Driven two-photon Jaynes–Cummings model: which of two sectors lies lower

A doublet (σz = ±1, σ₊ = σ₋† = |↑⟩⟨↓|) couples to an untruncated oscillator a. In units of a's quantum,
H = a†a + σz + 0.3(a²σ₊ + a†²σ₋) + 1.5(σ₊ + σ₋).
E₁ is the lowest energy among the states that H connects to |0,↓⟩ (no quanta), and E₂ the same for |1,↓⟩. Enclose E₂ − E₁.

Bounds are rounded outwards (lower ones down, upper ones up), and pivots are rounded down. Gaps come from the printed numbers.

First sector. a²σ₊ annihilates |0,↓⟩, and σ₊ and a†²σ₋ alternately generate |0,↓⟩, |0,↑⟩, |2,↓⟩, |2,↑⟩, |4,↓⟩, …. In this chain d(n) = ⟨n|H|n⟩ and β(n) = ⟨n−1|H|n⟩², counting sites from 0.
|2j,↓⟩: d(2j) = 2j − 1, β(2j) = 0.09(2j)(2j−1).
|2j,↑⟩: d(2j+1) = 2j + 1, β(2j+1) = 2.25.
Thus d = −1, 1, 1, 3, 3, 5, 5, 7, … and β = 0, 2.25, 0.18, 2.25, 1.08, 2.25, 2.7, 2.25, ….

Second sector. a²σ₊ annihilates |1,↓⟩, and σ₊ and a†²σ₋ alternately generate |1,↓⟩, |1,↑⟩, |3,↓⟩, |3,↑⟩, |5,↓⟩, ….
|2j+1,↓⟩: d(2j) = (2j+1) − 1 = 2j, β(2j) = 0.09(2j+1)(2j).
|2j+1,↑⟩: d(2j+1) = (2j+1) + 1 = 2j + 2, β(2j+1) = 2.25.
Thus d = 0, 2, 2, 4, 4, 6, 6, 8, … and β = 0, 2.25, 0.54, 2.25, 1.8, 2.25, 3.78, 2.25, ….

In the first sector, ψ = (50, −27, 5, −2) has Σψ² = 3258 and Σdψ² = −2500 + 729 + 25 + 12 = −1734, and the links subtract 2(1350√2.25 + 135√0.18 + 10√2.25) ≥ 4194.5, so ⟨H⟩ ≤ (−1734 − 4194.5)/3258 ≤ −1.819. For any weight q > 0, a link can lower the energy by at most qψ(n)² + (β/q)ψ(n−1)², by a completed square. So H ≥ diag R, with R(n) = d(n) − q(n) − β(n+1)/q(n+1) and q(0) = 0. In the second sector, q(2j) = 0.8(2j+1) and q(2j+1) = 4 give, for n ≥ 1,
R(2j) = 2j − 0.8(2j+1) − 0.5625 = 0.4j − 1.3625,
R(2j+1) = 2j + 2 − 4 − 0.1125(2j+2) = 1.775j − 2.225.
Beyond site 3, R(n) ≥ R(4) = −0.5625 ≥ x = −0.858, so there the pivots of H − x, eliminated inwards by p(n) = d(n) − x − β(n+1)/p(n+1), are at least q(n). From q(4) = 4, rounding down:
p(3): 4.858 − 1.8/4 → 4.408
p(2): 2.858 − 2.25/4.408 → 2.347
p(1): 2.858 − 0.54/2.347 → 2.627
p(0): 0.858 − 2.25/2.627 → 0.001
All are positive, so E₂ ≥ −0.858 > −1.819 ≥ E₁.

Conversely, for E₂, ψ = (50, −29, 9, −3) has Σψ² = 3431 and Σdψ² = 1682 + 162 + 36 = 1880, and the links subtract 2(1450√2.25 + 261√0.54 + 27√2.25) ≥ 4814.5, so ⟨H⟩ ≤ (1880 − 4814.5)/3431 ≤ −0.855. For E₁, q(2j) = 0.9(2j) and q(2j+1) = 4 give
R(2j) = 2j − 1 − 0.9(2j) − 0.5625 = 0.2j − 1.5625,
R(2j+1) = 2j + 1 − 4 − 0.1(2j+1) = 1.8j − 3.1.
Beyond site 3, R(n) ≥ R(4) = −1.1625 ≥ x = −1.822, and from q(4) = 3.6:
p(3): 4.822 − 1.08/3.6 → 4.522
p(2): 2.822 − 2.25/4.522 → 2.324
p(1): 2.822 − 0.18/2.324 → 2.744
p(0): 0.822 − 2.25/2.744 → 0.002
Hence 0.961 ≤ E₂ − E₁ ≤ −0.855 + 1.822 = 0.967.

With more digits, and the two gaps' sum relative to the splitting of about 0.964:
last site kept | E₁ | E₂ | both gaps/splitting | decided | time
1 | [−1.826, −1.802] | [−0.97, −0.80] | 0.20 | yes | 5 ms
2 | [−1.8209, −1.8171] | [−0.858, −0.846] | 0.016 | yes | 4 ms
3 | [−1.82033, −1.82008] | [−0.8567, −0.8555] | 0.0015 | yes | 5 ms
4 | [−1.820285, −1.820260] | [−0.85658, −0.85644] | 1.7e-4 | yes | 5 ms
5 | [−1.8202749, −1.8202737] | [−0.8565256, −0.8565171] | 1.0e-5 | yes | 5 ms
So 0.9637481 ≤ E₂ − E₁ ≤ 0.9637578 from the last row, against 1 without the coupling. The last row's upper states have ⟨a†a⟩ ≈ 0.0170 and ⟨σz⟩ ≈ −0.542, against ⟨a†a⟩ ≈ 1.05 and ⟨σz⟩ ≈ −0.516 (uncertified).

With the couplings scaled by λ:
λ | E₂ − E₁
0.25 | [0.999, 1.000]
0.5 | [0.995, 0.996]
0.75 | [0.984, 0.985]
1 | [0.963, 0.964]
1.25 | [0.934, 0.935]
1.5 | [0.897, 0.898]
2 | [0.797, 0.798]